Weighted clusters for the spin-1/2 Heisenberg model on the J₁–J₂ diamond lattice, J = (1, 0.6)

Spins 1/2 sit on the infinite J₁–J₂ diamond lattice. Its 3D cell has two sites (A1, A2), and A2(1,0,0) is A2 shifted by (1,0,0) cells. Each cell's 16 bonds form two symmetry classes:
class 1, J₁ = 1: A1–A2, A1–A2(1,0,0), A1–A2(0,1,0), A1–A2(0,0,−1) (first neighbours, making a connected net)
class 2, J₂ = 0.6: A1–A1(1,0,0), A1–A1(0,1,0), A1–A1(0,0,1), A1–A1(1,−1,0), A1–A1(1,0,1), A1–A1(0,1,1), A2–A2(1,0,0), A2–A2(0,1,0), A2–A2(0,0,1), A2–A2(1,−1,0), A2–A2(1,0,1), A2–A2(0,1,1) (second neighbours, making separate nets)
H = Σ J Sᵢ·Sⱼ counts each bond once, with ħ = 1. Bound the ground-state energy per site, e.

Bounds are rounded outwards (lower ones down, upper ones up), and a tiny safety margin can shift even round values. Unless stated otherwise, gaps and percentages come from the printed numbers.

Let c₁, c₂ be the means of ⟨S·S⟩ over each class. Then e = 2c₁ + 3.6 c₂. Adding angular momenta shows 3c₂ ≥ −3/4 on a triangle (A1, A1(1,0,0), A1(1,0,1)) and 4c₁ + 6c₂ ≥ −3/2 on a 5-site simplex (A1, A2, A1(−1,0,0), A1(0,−1,0), A1(0,0,1)). Multiplying by 0.2 and 0.5 and summing gives e ≥ −0.9000.

Any state bounds e from above. These repeat a unit along the given cell vectors, perhaps with commuting or disjoint gates on top, so that interval arithmetic can evaluate them on the infinite lattice.
optimized unit | repeated by | e ≤
14 unentangled spins | (1,2,1) (1,0,2) (1,−1,−1) | −0.3520
six spins with 48 commuting gates exp(−iθSᶻSᶻ), one a bond, in local axes | (1,0,0) (1,−1,1) (0,1,2) | −0.4820
one 14-site cluster | (1,2,1) (1,0,2) (1,−1,−1) | −0.4444
one 16-site cluster joined by four 4-site gates | (2,−1,0) (1,0,2) (0,2,0) | −0.4767

For Anderson's cluster bound, spread one cell's total couplings, 4 for c₁ and 7.2 for c₂, over the matching terms in a cluster, to make an operator W. Averaged over its symmetry copies, ⟨W⟩ = 2e in the ground state, so e ≥ λ/2 for its lowest eigenvalue λ. The weights can be tuned, and other terms added with weights that cancel over equivalent places, since neither changes that average. These are six of 50 clusters tried with tuned weights, each the best trade-off of bound and simplicity in its size range, except III, picked as a weaker contrast:
I, A1 with four of its 16 neighbours: A1, A2, A2(1,0,0), A2(0,1,0), A2(0,0,−1)
II, a class-2 bond with six of its 25 neighbours: A1, A1(1,0,0), A2(1,0,0), A2(0,1,0), A2(0,0,−1), A2(1,1,0), A2(1,0,−1), A2(2,0,0)
III, a class-2 tetrahedron with six of its 34 neighbours: A1, A1(1,0,0), A1(0,1,0), A1(0,0,−1), A2(1,0,0), A2(0,1,0), A2(0,0,−1), A2(1,1,0), A2(1,0,−1), A2(0,1,−1)
IV, a triangle with eight of its 30 neighbours: A1, A2, A1(0,0,1), A1(1,0,1), A1(0,1,1), A2(0,0,1), A2(0,0,−1), A2(1,0,0), A2(0,1,0), A2(1,0,1), A2(0,1,1)
V, A1 with twelve of its 16 neighbours: A1, A2(1,0,0), A2(0,1,0), A2(0,0,−1), A1(1,0,0), A1(0,1,0), A1(0,0,−1), A1(1,−1,0), A1(−1,1,0), A1(1,0,1), A1(−1,0,−1), A1(0,1,1), A1(0,−1,−1)
VI, A1 with 13 of its 16 neighbours: A1, A2, A2(1,0,0), A2(0,1,0), A2(0,0,−1), A1(1,0,0), A1(0,1,0), A1(0,0,−1), A1(1,−1,0), A1(−1,1,0), A1(1,0,1), A1(−1,0,−1), A1(0,1,1), A1(0,−1,−1)

The table has certified lower bounds on e, with the number of free weights in brackets. The gap is from a row's best bound to the best trial state's energy, relative to that energy's magnitude, 0.4820.
cluster | sites | bonds by class | equal weights | tuned weights | added pair terms | added four-site terms | gap | seconds
I | 5 | 4+6 | −0.9001 | none free | none free | none free | 87% | <0.1
II | 8 | 7+12 | −1.1821 | −0.8526 (11) | −0.8520 (12) | −0.8368 (56) | 74% | 0.4
III | 10 | 12+18 | −0.9716 | −0.9716 (1) | none free | −0.9557 (3) | 98% | 0.3
IV | 11 | 12+20 | −0.9086 | −0.7975 (10) | −0.7948 (13) | −0.7752 (149) | 61% | 7
V | 13 | 12+27 | −0.9164 | −0.7218 (8) | −0.7216 (10) | −0.7090 (125) | 47% | 44
VI | 14 | 13+30 | −0.9119 | −0.6994 (10) | −0.6984 (14) | not run | 45% | 3
On VI, tuned weights close 49% of the gap from −0.9119 and added pair terms 0.23%. The 8 sites of II beat the 10 of III by 0.1189.

Number the sites of VI from 1 to 14. Each row's terms share its weight evenly.
for | terms | equal weight | mean in a ground state of that W | tuned weight
c₁ | 1–2 | 4/13 | −0.668 | 0.378
c₁ | 1–3, 1–4, 1–5 | 12/13 | 0.069 | 1.948
c₁ | 3–6, 4–7, 5–8 | 12/13 | −0.493 | 0.588
c₁ | 3–9, 3–11, 4–10, 4–13, 5–12, 5–14 | 24/13 | −0.095 | 1.086
c₂ | 1–6, 1–7, 1–8 | 0.72 | −0.091 | 1.526
c₂ | 1–9, 1–10, 1–11, 1–12, 1–13, 1–14 | 1.44 | −0.003 | 2.529
c₂ | 2–3, 2–4, 2–5 | 0.72 | −0.096 | 0.532
c₂ | 3–4, 3–5, 4–5 | 0.72 | −0.177 | 0.633
c₂ | 6–7, 6–8, 7–8 | 0.72 | −0.202 | 0.321
c₂ | 6–9, 6–11, 7–10, 7–13, 8–12, 8–14 | 1.44 | −0.027 | 1.079
c₂ | 9–11, 10–13, 12–14 | 0.72 | −0.305 | 0.5
c₂ | 9–14, 10–12, 11–13 | 0.72 | −0.531 | 0.08
Equal weights let c₂ be −0.531 on 9–14 but −0.003 on the equivalent 1–9. Tuning gives these two terms the weights 0.027 and 0.42, and both means become −0.128 in a mixture of the tuned W's lowest states. For total Sᶻ = 0, 1, 2, 3, 4, W's lowest levels are −1.3989, −1.3989, −1.3988, −1.3986, −1.2884, and no other sector goes below the least of them. With these rounded weights, interval Cholesky factorization proves W ≥ −1.3990, so e ≥ −0.6995. The table's −0.6994 comes from a separate certificate, with the weights tuned to seven decimals.

That optimum still tells apart operators that the lattice makes equivalent. Added terms equalize the sets (a) and (b) in turn, each the best of up to four tried, using three of the four further free weights.
set | added terms | mean just before its turn | weight
(a) | S·S on 6–10, 6–12, 7–9, 7–14, 8–11, 8–13 | 0.044 | −0.089
(a) | S·S on 9–12, 9–13, 10–11, 10–14, 11–14, 12–13 | 0.073 | 0.089
(b) | S·S on 2–9, 2–10, 2–11, 2–12, 2–13, 2–14 | 0.071 | 0.049
(b) | S·S on 3–7, 3–8, 4–6, 4–8, 5–6, 5–7 | 0.061 | −0.13
(b) | S·S on 3–13, 3–14, 4–11, 4–12, 5–9, 5–10 | 0.084 | 0.081
The twelve earlier weights are now 0.389, 1.946, 0.564, 1.101, 1.458, 2.598, 0.531, 0.632, 0.31, 1.054, 0.503, 0.114. With this rounding, W ≥ −1.3972, so e ≥ −0.6986, a gain of 0.0009. With unrounded weights, the two steps bring 37% and 63% of the gain. The table's −0.6984 comes from a separate certificate, with all 14 free weights tuned to seven decimals.

The best lower bound is the table's entry for VI with added pair terms, whose certificate isn't printed. So −0.6984 ≤ e ≤ −0.4820, which is 0.1300 to 0.3464 below the unentangled state's −0.3520.
uncertified mean | optimum of cluster VI | best trial state | difference × coefficient in e
c₁ | −0.1192 | −0.1182 | 0.0020
c₂ | −0.1278 | −0.0682 | 0.2146
The last column adds up to 0.2166, which differs from cluster VI's gap of 0.2164 owing to rounding.

Retuning cluster V, without added terms, at other values of J₂ gives these bounds, beside its uncertified means:
J₂ | e ≥ | c₁ | c₂
0 | −0.6866 | −0.34 | 0.20
0.2 | −0.5440 | −0.27 | −0.01
0.4 | −0.5915 | −0.19 | −0.09
0.8 | −0.8804 | −0.11 | −0.14
1 | −1.0510 | −0.09 | −0.15
1.4 | −1.4113 | −0.06 | −0.15
Used as a trial state at another J₂, the original ground state has energy e + (6c₂)(J₂ − 0.6), which can't be below that row's bound. Since e ≤ −0.4820, J₂ = 1.4 gives c₂ ≥ (−1.4113 + 0.4820)/4.8 ≥ −0.194 and J₂ = 0.2 gives c₂ ≤ (−0.5440 + 0.4820)/(−2.4) ≤ 0.026.